Exactly solvable pieces for the spin-1/2 Heisenberg model on a bond-depleted square lattice, J = (1, 1, 1)

Spins 1/2 sit on an infinite square lattice with 1/3 of its bonds removed. Its 2D cell has three sites (A, B1, B2), and A(1,0) is A shifted by (1,0) cells. Each cell's four bonds form three symmetry classes:
class 1, J₁ = 1: A–A(1,0) (making chains)
class 2, J₂ = 1: B1–B2(0,1) (making dimers)
class 3, J₃ = 1: A–B1, A–B2 (making three-site paths)
H = Σ J Sᵢ·Sⱼ counts each bond once, with ħ = 1. Bound the ground-state energy per site, e.

Decimal bounds are rounded outwards (lower ones down, upper ones up). Gaps and percentages come from the printed numbers.

Let cₖ be the mean of ⟨S·S⟩ over class k. The classes have 1/3, 1/3 and 2/3 bonds per site, so e = (1/3)c₁ + (1/3)c₂ + (2/3)c₃. An operator inequality on a small piece, averaged over its symmetry copies, constrains c₁, c₂ and c₃ in any state. Minimizing e under such constraints gives a lower bound. A piece's sites are numbered as listed, and a sum of spins shares its letter with its quantum number.

Single bonds allow −3/4 ≤ c₁, c₂, c₃ ≤ 1/4, so e ≥ −1, with the optimum c = (−3/4, −3/4, −3/4).

Stars.
(a) On the two-arm star {B1, A, B2(0,1)}, K = S₂+S₃ and T = S₁+K give S₁·K = (1/2)T(T+1) − (1/2)K(K+1) − 3/8, with minimum −1 at (K, T) = (1, 1/2) (next 0 at (0, 1/2), then 1/2 at (1, 3/2)). Its bonds 1–3 (class 2) and 1–2 (class 3) give c₂ + c₃ ≥ −1, which the last optimum's −3/2 violates.
(b) On the four-arm star {A, B1, B2, A(1,0), A(−1,0)}, K = S₂+S₃+S₄+S₅ and T = S₁+K give S₁·K = (1/2)T(T+1) − (1/2)K(K+1) − 3/8, with minimum −3/2 at (K, T) = (2, 3/2) (next −1 at (1, 1/2), then 0 at (0, 1/2)). Its bonds 1–4, 1–5 (class 1) and 1–2, 1–3 (class 3) give 2c₁ + 2c₃ ≥ −3/2, which the last optimum's −3 violates.
By (a) and (b), e = (1/3)(c₂ + c₃) + (1/6)(2c₁ + 2c₃) ≥ −1/3 − 1/4 = −7/12, now at c = (−1/2, −3/4, −1/4).

Trial states give upper bounds.
Put B1 and B2 down and A up, reversing with each step along the first or second axis. Then 1 of 1, 1 of 1 and 2 of 2 bonds are antiparallel, so c = (−1/4, −1/4, −1/4) and e ≤ −1/3 < −0.3333.
On each antiparallel bond, with i up and j down, now apply exp(−2iθ SˣᵢSʸⱼ), and write s = sin θ, u = cos θ. These gates commute, and a partner of spin S shortens a site's mean spin by u^(2S). Summing 2S over a site's partners gives m = 4 (A) and 2 (B1, B2). With g = uᵐ⁻¹, a gated bond's ⟨S·S⟩ is multiplied by gᵢgⱼ + s(gᵢ + gⱼ):
  c₁ = −(1/4)u⁶ − (1/2)su³
  c₂ = −(1/4)u² − (1/2)su
  c₃ = −(1/4)u⁴ − (1/4)su − (1/4)su³
At s = 0.36, c ≈ (−0.3110, −0.3855, −0.3464) and e ≤ −0.4631.
Or isolate the bonds {A, A(1,0)}, {B1, B2(0,1)} and {B1(1,0), B2(1,1)}, repeated by (2,0) and (0,1). Rotation-averaged ground states make all other bonds vanish. So e ≤ (−3 × 3/4)/6 = −3/8 = −0.375.

Each row keeps the pieces above it, except in the last column. Gaps run from the exact fractions above to the −0.4631 of the gated state, relative to its magnitude.
pieces added | inequalities kept for these pieces (the strongest for each left side) | e ≥ | gap | e ≥ from these and single bonds
single bonds | 6 | −1.0000 | 116% | −1.0000
stars | 6 | −0.5834 | 26% | −0.5834
Of the inequalities kept in all rows together, four aren't printed above, as no bound in the table needs them.

So −0.5834 ≤ e ≤ −0.4631. The gated state leaves slack 0.2681 in (a) and 0.1852 in (b). Multiplied by 1/3 and 1/6, that is 74% and 26% of the gap of 0.1203. With e ≤ −0.4631, the inequalities above force c₂ ≤ 0.111; c₃ ≤ 0.056.

Varying J₂ alone also uses:
  c₁ + 2c₃ ≥ −5/4, from equal weights on the three-arm star {A, B1, B2, A(1,0)}
The bound is then a broken line:
J₂ | optimal c | e ≥
0 to 1 | (−1/4, −1/2, −1/2) | −5/12 − (1/6)J₂
1 to 2 | (−1/2, −3/4, −1/4) | −1/3 − (1/4)J₂